A sum of squares for a Heisenberg magnet on an infinite diamond chain

Site i has spin sᵢ and spin vector Sᵢ (ħ = 1). H is the sum of h over all shifts of the site numbers by multiples of 3. Enclose the ground-state energy per cell, e₀, for
  h = 3S₁·S₂ + 3S₁·S₃ + 4S₂·S₃ + 3S₂·S₄ + 3S₃·S₄, with all spins 1/2

Bounds are rounded outwards (lower ones down, upper ones up). Percentages come from the rounded numbers as printed.

The aim is to write the energy as a constant plus squares A†A, whose means cannot be negative. Write [i j] for 4Sᵢ·Sⱼ. For spins ½, [i j]² = 3 − 2[i j] and [i j][j k] + [j k][i j] = 2[i k]. H is unchanged by shifts. Average the ground state over them, and write ≃ between operators that then have equal means. Let K = 4h = 3[1 2] + 3[1 3] + 4[2 3] + 3[2 4] + 3[3 4], and take
  A₁ = 2 + 2[2 3] − [2 5] − [2 6] − [3 5] − [3 6]
    A₁² = 28 + 4[2 3] − 10[2 5] − 10[2 6] − 10[3 5] − 10[3 6] + 4[5 6] + 2[2 5][3 6] + 2[2 6][3 5] ≃ 28 + 8[2 3] − 10[2 5] − 10[2 6] − 10[3 5] − 10[3 6] + 2[2 5][3 6] + 2[2 6][3 5]
  A₂ = [2 5] − [2 6] + [3 5] − [3 6]
    A₂² = 12 − 2[2 5] − 4[5 6] + 4[2 3] − 2[2 5][3 6] − 2[2 6] − 2[2 6][3 5] − 2[3 5] − 2[3 6] ≃ 12 − 2[2 5] − 2[2 5][3 6] − 2[2 6] − 2[2 6][3 5] − 2[3 5] − 2[3 6]
  A₃ = 7 + 2[2 3] + 3[2 4] + 3[3 4] − [5 6]
    A₃² = 118 + 38[2 3] + 36[2 4] + 36[3 4] − 16[5 6] − 4[2 3][5 6] − 6[2 4][5 6] − 6[3 4][5 6] ≃ 118 + 22[2 3] + 36[2 4] + 36[3 4] − 4[2 3][5 6] − 6[2 4][5 6] − 6[3 4][5 6]
  A₄ = 7 + [2 4] + [3 4] + 2[4 5] + 2[4 6] + [5 6]
    A₄² = 82 + 12[2 4] + 12[3 4] + 24[4 5] + 24[4 6] + 20[5 6] + 2[2 3] + 4[2 5] + 4[2 6] + 2[2 4][5 6] + 4[3 5] + 4[3 6] + 2[3 4][5 6] ≃ 82 + 12[2 4] + 12[3 4] + 24[1 2] + 24[1 3] + 22[2 3] + 4[2 5] + 4[2 6] + 2[2 4][5 6] + 4[3 5] + 4[3 6] + 2[3 4][5 6]
Let W = A₁² + A₂² + A₃² + 3A₄², and compare it with the energy term by term:
operator | coefficient in W | in 24K
[1 2] | 3·24 = 72 | 72
[1 3] | 3·24 = 72 | 72
[2 3] | 8 + 22 + 3·22 = 96 | 96
[2 4] | 36 + 3·12 = 72 | 72
[3 4] | 36 + 3·12 = 72 | 72
[2 5] | −10 − 2 + 3·4 = 0 | 0
[2 6] | −10 − 2 + 3·4 = 0 | 0
[3 5] | −10 − 2 + 3·4 = 0 | 0
[3 6] | −10 − 2 + 3·4 = 0 | 0
[2 5][3 6] | 2 − 2 = 0 | 0
[2 6][3 5] | 2 − 2 = 0 | 0
[2 3][5 6] | −4 | 0
[2 4][5 6] | −6 + 3·2 = 0 | 0
[3 4][5 6] | −6 + 3·2 = 0 | 0
1 | 28 + 12 + 118 + 3·82 = 404 | 0
So 24K ≃ W − 404 + 4[2 3][5 6]. As ⟨W⟩ ≥ 0 and each bracket is −3 or 1, 4e₀ ≥ (−404 − 12)/24 = −52/3 ≥ −17.3334.

For an upper bound, take the state, repeated every six sites, with
  S₄ + S₇ (spin 1) and S₅ + S₆ (spin 1) coupled to spin 0, with scalar product −2
  the singlet S₂·S₃ = −3/4
In a group of sites at its largest spin p, Sᵢ acts as sᵢ/p times the group's spin, and an inner bond gives sᵢsⱼ. A bond between separate factors of the state gives ⟨Sᵢᶻ⟩⟨Sⱼᶻ⟩. Two cells give e₀ ≤ [4·(−3/4) + 3·(−1/2) + 3·(−1/2) + 4·(1/4) + 3·(−1/2) + 3·(−1/2)]/2 = −4.

Hence −4.3334 ≤ e₀ ≤ −4, a gap of 8.3% of the trial energy's depth below the spectrum's mean (at 0). A ring of 12 sites gives −4.000 (uncertified).